Entropy of the five-colouring problem on a two-dimensional net with coordination 3, 4 and 6

The infinite net has sites A, B, C and D in each cell (x,y). The bonds are A–B, A–B(−1,0), A–C(−1,0), A–C(0,−1), A–D, A–D(0,−1), B–C, C–D and their translates, where a bare letter means cell 0. Each site has one of the colours a, b, c, d, e, and δᵢⱼ is 1 for equal colours and 0 otherwise. The Boltzmann weight has a factor (1 − δᵢⱼ) for each bond. Z sums these weights on a box of N sites with free boundaries. Bound p = lim (ln Z)/N, the entropy per site.

Bounds are rounded outwards (lower ones down, upper ones up). Gaps and percentages come from the printed numbers.

Give the states a, b, c, d, e independent probabilities (1, 0, 0, 0, 0) on A; (0, 1/3, 0, 1/3, 1/3) on B and D; (0, 0, 1, 0, 0) on C, which breaks no exclusion. No state has an entropy above p, so p ≥ 0.5493.

Order the sites by y, then x, then letter, and write the weight as a product of one factor W per site, which depends on that site and on a few earlier ones, its shield. Summing over the last site turns its W into a number R(shield), and so on backwards, so each site multiplies Z by between min R and max R. Moving a positive factor from some sites in one W to their translates in another leaves p unchanged, and can make R more even. Each site is numbered 0, and its shield 1, 2, … is the first k of its list, but always includes those before the semicolon, with which it interacts.
A: C(−1,0), B(−1,0), D(0,−1), C(0,−1); C(1,−1), D(1,−1), D(−1,0), C(2,−1)
B: A; C(1,−1), D(1,−1), C(2,−1), D(2,−1), C(−1,0), D(−1,0), C(3,−1)
C: B; A, C(1,−1), D(1,−1), C(−1,0), D(−1,0), C(2,−1), D(2,−1)
D: C, A; C(−1,0), D(−1,0), C(2,−1), D(2,−1), C(−2,0), D(−2,0)
Shield states are listed up to permuting the colours. States that break an exclusion within the shield cannot occur, and are left out.

With nothing moved, only the sites that interact with site 0 matter.
A: With the exclusion already obeyed on 1–2 and 3–4, W = (1 − δ₀₁)(1 − δ₀₂)(1 − δ₀₃)(1 − δ₀₄), so R(abab) = R(abba) = 3, R(abcd) = 1, and otherwise R = 2.
B: W = (1 − δ₀₁), and R = 4 always.
C: W = (1 − δ₀₁), and R = 4 always.
D: W = (1 − δ₀₁)(1 − δ₀₂), so R(aa) = 4, R(ab) = 3.
Hence 1 × 4 × 4 × 3 ≤ e^(4p) ≤ 3 × 4 × 4 × 4, and 0.967 ≤ p ≤ 1.315.

At k = 2, move factors from 1,2 of D to 0,2 of C.
A: With the exclusion already obeyed on 1–2 and 3–4, W = (1 − δ₀₁)(1 − δ₀₂)(1 − δ₀₃)(1 − δ₀₄), so R(abab) = R(abba) = 3, R(abcd) = 1, and otherwise R = 2.
B: W = (1 − δ₀₁), and R = 4 always.
C: With the exclusion already obeyed on 1–2, W = (1 − δ₀₁) · (4/3)^δ₀₂, and R = 4/3 + 3 = 13/3 always.
D: W = (1 − δ₀₁)(1 − δ₀₂) · (3/4)^δ₁₂, and R = 4×3/4 = 3 always.
Hence 1 × 4 × 13/3 × 3 ≤ e^(4p) ≤ 3 × 4 × 13/3 × 3, and 0.987 ≤ p ≤ 1.263.

At k = 3, move factors from 2,4 of A to 0,2 of B; 1,4 of A to 0,3 of C; 1,3 of C to 0,2 of B; 1,2 of D to 0,2 of C and 2,3 of C to 1,2 of B.
A: With the exclusion already obeyed on 1–2 and 3–4, W = (1 − δ₀₁)(1 − δ₀₂)(1 − δ₀₃)(1 − δ₀₄) · (2/3)^δ₂₄ · (1/2)^δ₁₄, so R(abab) = R(abac) = R(abbc) = 3×2/3 = 2, R(abba) = 3×1/2 = 3/2, R(abca) = R(abcd) = 2×1/2 = 1, R(abcb) = 2×2/3 = 4/3.
B: With the exclusion already obeyed on 2–3, W = (1 − δ₀₁) · (3/2)^δ₀₂ · (4/5)^δ₀₂ · (14/13)^δ₁₂, so R(aab) = 4×14/13 = 56/13, R(aba) = R(abc) = 6/5 + 3 = 21/5.
C: With the exclusion already obeyed on 1–2, W = (1 − δ₀₁) · 2^δ₀₃ · (5/4)^δ₁₃ · (4/3)^δ₀₂ · (13/14)^δ₂₃, so R(aba) = 5/3 + 3×5/4 = 65/12, R(abb) = 52/21 + 3×13/14 = 221/42, R(abc) = 4/3 + 2 + 2 = 16/3.
D: With the exclusion already obeyed on 2–3, W = (1 − δ₀₁)(1 − δ₀₂) · (3/4)^δ₁₂, and R = 4×3/4 = 3 always.
Hence 1 × 21/5 × 221/42 × 3 ≤ e^(4p) ≤ 2 × 56/13 × 65/12 × 3, and 1.048 ≤ p ≤ 1.236.

At k = 4, move factors from 2,3 of A to 0,3 of B; 2,4 of A to 0,2 of B; 1,3 of A to 0,4 of C; 1,4 of A to 0,3 of C; 1,3 of C to 0,2 of B; 1,4 of C to 0,3 of B and 1,2 of D to 0,2 of C.
A: With the exclusion already obeyed on 1–2 and 3–4, W = (1 − δ₀₁)(1 − δ₀₂)(1 − δ₀₃)(1 − δ₀₄) · (4/7)^(δ₁₃ + δ₁₄ + δ₂₃ + δ₂₄), so R(abab) = R(abba) = 3×16/49 = 48/49, R(abcd) = 1, and otherwise R = 8/7.
B: With the exclusion already obeyed on 2–3, W = (1 − δ₀₁) · (7/4)^(δ₀₂ + δ₀₃) · (7/8)^(δ₀₂ + δ₀₃), so R(abca) = R(abcb) = R(abcc) = R(abcd) = 2×49/32 + 2 = 81/16, and otherwise R = 145/32.
C: With the exclusion already obeyed on 1–2 and 3–4, W = (1 − δ₀₁) · (7/4)^(δ₀₃ + δ₀₄) · (8/7)^(δ₁₃ + δ₁₄) · (4/3)^δ₀₂, so R(abab) = R(abba) = 8/3 + 3×8/7 = 128/21, R(abac) = R(abca) = 32/21 + 2 + 2×8/7 = 122/21, R(abbc) = R(abcb) = 7/3 + 7/4 + 2 = 73/12, R(abcd) = 4/3 + 2×7/4 + 1 = 35/6.
D: With the exclusion already obeyed on 2–3 and 3–4, W = (1 − δ₀₁)(1 − δ₀₂) · (3/4)^δ₁₂, and R = 4×3/4 = 3 always.
Hence 48/49 × 145/32 × 122/21 × 3 ≤ e^(4p) ≤ 8/7 × 81/16 × 128/21 × 3, and 1.087 ≤ p ≤ 1.166.

Next, arbitrary moved factors are optimized for each side separately, the lower one by a local search. The upper bound is then the Markov entropy decomposition, which replaces the entropy per site by that of a site given its shield. Gaps are relative to Δ ≈ 1.13, the midpoint of the best bounds.
k | shield states | p ≥ | p ≤ | gap/Δ | time
1 | 11 | 0.967 | 1.315 | 31% | 0.2 s
2 | 12 | 0.995 | 1.263 | 24% | 0.2 s
3 | 16 | 1.076 | 1.210 | 12% | 0.2 s
4 | 31 | 1.124 | 1.142 | 1.6% | 0.3 s
5 | 101 | 1.124 | 1.142 | 1.6% | 0.7 s
6 | 324 | 1.1311 | 1.1393 | 0.73% | 4 s
7 | 1,302 | 1.1322 | 1.1381 | 0.52% | 0.7 s
8 | 5,472 | 1.1342 | 1.1354 | 0.11% | 8 s

The Bethe approximation, 1.1632, lies 2.5% of Δ above the best upper bound. At k = 6, the upper bound is 1.315 with nothing moved, no better with one-site factors, 1.1528 with pairs, 1.1511 with triples and 1.1393 with four-site factors, as with all factors.